Temple and Schur bounds for Fe₄ as a centred triangle

All 4 sites are Fe³⁺ (s = 5/2). H = Σ J Sᵢ·Sⱼ over 6 bonds (model values, cm⁻¹):
J = 55 on 2–3
J = 50 on 3–4
J = 40 on 2–4
J = 30 on 1–2, 1–3, 1–4
Bound E(S), the lowest energy of total spin S, and find the ground state's spin.

Bounds are rounded outwards (lower ones down, upper ones up), and the squared elements w and the terms of Schur's sum are rounded up. Errors and differences come from the printed numbers.

With S(…) summing spins, H is H₀ = 40 S₂·S₄ + 50 S(2,4)·S₃ + 30 S₁·S(2,3,4) plus V = 5 S₂·S₃. If S(2,4) and S(2,3,4) have spins a and b, H₀ has Kambe's levels ε = −5 a(a+1) + 10 b(b+1) + 15 S(S+1) − 700. Also 5 S₂·S₃ ≥ −5×(5/2)×(5/2 + 1) = −43.75.

By Weyl, a sector's nth level is at least its nth ε − 43.75; ρ is this bound for n = 2. Its first Kambe state has ⟨H⟩ = η ≥ E, where each bond of V adds J × projection factors × the dot product of the groups it joins. V's squared elements w to other states follow from 6j symbols, and only nonzero ones are listed. Temple gives E ≥ η − Σw/(ρ − η) if η < ρ. The Schur complement gives E ≥ L if L < ρ and Σ w/(ε − 43.75 − L) ≤ η − L.

S = 0, 6 multiplets: (a, b) = (5, 5/2) at ε = −762.5, (4, 5/2) at −712.5, (3, 5/2) at −672.5, (2, 5/2) at −642.5, …
  η = −762.5 + 5×(1/2)×(−15) = −800, and ρ = −756.25.
  To (4, 5/2) at −712.5: w = 5²×275/144 < 47.75
  Temple: E ≥ −800 − 47.75/43.75 ≥ −801.092.
  Schur: L = −801.066 works, as 47.75/44.816 ≤ 1.0655 ≤ 1.066.

S = 1, 15 multiplets: (a, b) = (4, 3/2) at ε = −732.5, (5, 5/2) at −732.5, (3, 3/2) at −692.5, (4, 5/2) at −682.5, …
  η = −732.5 + 5×(1/2)×(−25/2) = −763.75. The lowest ε is degenerate, so Weyl's E ≥ −776.25 stands.

Diagonalization certifies −800.77197 ≤ E(0) ≤ −800.77196. Errors from that upper end, relative to η − E ≈ −800 + 800.77196 = 0.77196, with Schur and Ritz keeping the lowest Kambe states exactly:
  Weyl: ≥ −806.25 (710%)
  Temple: ≥ −801.092 (41%)
  1 state: ≥ −801.066 (38%), ≤ −800 (100%)
  2 states: ≥ −800.7776 (0.73%), ≤ −800.754 (2.3%)
  3 states: ≥ −800.77207 (0.014%), ≤ −800.77166 (0.039%)
Second-order perturbation theory, −800 − 47.75/50 ≈ −800.955, is too low by 24% of η − E.

For other spins Weyl gives E(2) ≥ −716.25 from (4, 3/2), E(3) ≥ −626.25 from (4, 3/2), E(4) ≥ −506.25 from (4, 3/2), and no less for the rest. So S = 0 is lowest, by between −776.25 + 800.77196 = 24.52196 and −763.75 + 800.77197 = 37.02197 cm⁻¹.